Conserved strings in an Ising model with transverse fields on some sites on an open chain of six sites

Each site has a spin ½ with Pauli matrices X, Y, Z, and a string is a product of these. Find the lowest eigenvalue E₀, and the next, of
  (a) H = −2Z₁Z₂ − 2Z₂Z₃ − 2Z₃Z₄ − 2Z₄Z₅ − 2Z₅Z₆ − X₁ − X₆
  (b) H = 3Z₁Z₂ + 3Z₂Z₃ + 3Z₃Z₄ + 3Z₄Z₅ + 3Z₅Z₆ − 4X₂ − 2X₅
  (c) H = −Z₁Z₂ − Z₂Z₃ − Z₃Z₄ − Z₄Z₅ − Z₅Z₆ − 2X₁

Lower bounds are rounded down. Percentages come from the rounded numbers as printed.

(a) A sum Σ aP of mutually anticommuting strings squares to Σ a², so it is at least −√(Σ a²). Splitting the terms into such groups,
  −X₁ − 2Z₁Z₂ ≥ −√(1 + 4) = −√5
  −X₆ − 2Z₅Z₆ ≥ −√(1 + 4) = −√5
  −2Z₂Z₃ − 2Z₃Z₄ − 2Z₄Z₅ ≥ −6 (term by term)
and E₀ ≥ −6 − 2√5 ≥ −10.4722.

The independent strings q₁ = Z₂Z₃, q₂ = Z₃Z₄ and q₃ = Z₄Z₅ commute with each other and with every term, so each can be set to ±1. Since Z₂Z₃ = q₁, Z₃Z₄ = q₂, Z₄Z₅ = q₃,
  H = −2q₁ − 2q₂ − 2q₃ − 2Z₁Z₂ − X₁ − 2Z₅Z₆ − X₆.
Here Z₁Z₂ and X₁ anticommute, and Z₅Z₆ and X₆ anticommute, while the two groups commute. In a sector both groups and their product are traceless, so each gives a square root with either sign.

Each row is a sector. Its lowest level is the constant, if any, minus the length of each vector of coefficients.
q₁ q₂ q₃ | constant | coefficients of Z₁Z₂, X₁ | coefficients of Z₅Z₆, X₆ | lowest level
+ + + | −6 | (−2, −1) | (−2, −1) | −6 − 2√5 ≈ −10.472
+ + − | −2 | (−2, −1) | (−2, −1) | −2 − 2√5 ≈ −6.472
+ − + | −2 | (−2, −1) | (−2, −1) | −2 − 2√5 ≈ −6.472
+ − − | 2 | (−2, −1) | (−2, −1) | 2 − 2√5 ≈ −2.472
− + + | −2 | (−2, −1) | (−2, −1) | −2 − 2√5 ≈ −6.472
− + − | 2 | (−2, −1) | (−2, −1) | 2 − 2√5 ≈ −2.472
− − + | 2 | (−2, −1) | (−2, −1) | 2 − 2√5 ≈ −2.472
− − − | 6 | (−2, −1) | (−2, −1) | 6 − 2√5 ≈ 1.528

Each choice of the q's and of the roots' signs holds two states. So E₀ = −6 − 2√5 ≈ −10.4721, with two states. The next level is −2 − 2√5, and the gap is 4. The first bound was already exact.

(b) Grouping the terms,
  −4X₂ + 3Z₁Z₂ ≥ −√(16 + 9) = −5
  −2X₅ + 3Z₄Z₅ ≥ −√(4 + 9) = −√13
  3Z₂Z₃ + 3Z₃Z₄ + 3Z₅Z₆ ≥ −9 (term by term)
and E₀ ≥ −14 − √13 ≥ −17.6056.

The independent strings q₁ = Z₁Z₃, q₂ = Z₃Z₄ and q₃ = Z₄Z₆ commute with each other and with every term, so each can be set to ±1. Since Z₂Z₃ = q₁·Z₁Z₂, Z₅Z₆ = q₃·Z₄Z₅, Z₃Z₄ = q₂,
  H = 3q₂ + (3 + 3q₁)Z₁Z₂ − 4X₂ + (3 + 3q₃)Z₄Z₅ − 2X₅.
Here Z₁Z₂ and X₂ anticommute, and Z₄Z₅ and X₅ anticommute, while the two groups commute. In a sector both groups and their product are traceless, so each gives a square root with either sign.

q₁ q₂ q₃ | constant | coefficients of Z₁Z₂, X₂ | coefficients of Z₄Z₅, X₅ | lowest level
+ + + | 3 | (6, −4) | (6, −2) | 3 − 2√10 − 2√13 ≈ −10.536
+ + − | 3 | (6, −4) | (0, −2) | 1 − 2√13 ≈ −6.211
+ − + | −3 | (6, −4) | (6, −2) | −3 − 2√10 − 2√13 ≈ −16.536
+ − − | −3 | (6, −4) | (0, −2) | −5 − 2√13 ≈ −12.211
− + + | 3 | (0, −4) | (6, −2) | −1 − 2√10 ≈ −7.325
− + − | 3 | (0, −4) | (0, −2) | −3
− − + | −3 | (0, −4) | (6, −2) | −7 − 2√10 ≈ −13.325
− − − | −3 | (0, −4) | (0, −2) | −9

Each choice of the q's and of the roots' signs holds two states. So E₀ = −3 − 2√10 − 2√13 ≈ −16.5357, with two states. The next level is −7 − 2√10, and the gap is −4 + 2√13 ≈ 3.2111. The first bound was 6.5% too low.

(c) Grouping the terms,
  −2X₁ − Z₁Z₂ ≥ −√(4 + 1) = −√5
  −Z₂Z₃ − Z₃Z₄ − Z₄Z₅ − Z₅Z₆ ≥ −4 (term by term)
and E₀ ≥ −4 − √5 ≥ −6.2361.

The independent strings q₁ = Z₂Z₃, q₂ = Z₃Z₄, q₃ = Z₄Z₅ and q₄ = Z₅Z₆ commute with each other and with every term, so each can be set to ±1. Since Z₂Z₃ = q₁, Z₃Z₄ = q₂, Z₄Z₅ = q₃, Z₅Z₆ = q₄,
  H = −q₁ − q₂ − q₃ − q₄ − Z₁Z₂ − 2X₁.
Here Z₁Z₂ and X₁ anticommute. In a sector their sum is traceless, and gives a square root with either sign.

q₁ q₂ q₃ q₄ | constant | coefficients of Z₁Z₂, X₁ | lowest level
+ + + + | −4 | (−1, −2) | −4 − √5 ≈ −6.236
+ + + − | −2 | (−1, −2) | −2 − √5 ≈ −4.236
+ + − + | −2 | (−1, −2) | −2 − √5 ≈ −4.236
+ + − − | 0 | (−1, −2) | −√5 ≈ −2.236
+ − + + | −2 | (−1, −2) | −2 − √5 ≈ −4.236
+ − + − | 0 | (−1, −2) | −√5 ≈ −2.236
+ − − + | 0 | (−1, −2) | −√5 ≈ −2.236
+ − − − | 2 | (−1, −2) | 2 − √5 ≈ −0.236
− + + + | −2 | (−1, −2) | −2 − √5 ≈ −4.236
− + + − | 0 | (−1, −2) | −√5 ≈ −2.236
− + − + | 0 | (−1, −2) | −√5 ≈ −2.236
− + − − | 2 | (−1, −2) | 2 − √5 ≈ −0.236
− − + + | 0 | (−1, −2) | −√5 ≈ −2.236
− − + − | 2 | (−1, −2) | 2 − √5 ≈ −0.236
− − − + | 2 | (−1, −2) | 2 − √5 ≈ −0.236
− − − − | 4 | (−1, −2) | 4 − √5 ≈ 1.764

Each choice of the q's and of the roots' signs holds two states. So E₀ = −4 − √5 ≈ −6.2361, with two states. The next level is −2 − √5, and the gap is 2. The first bound was already exact.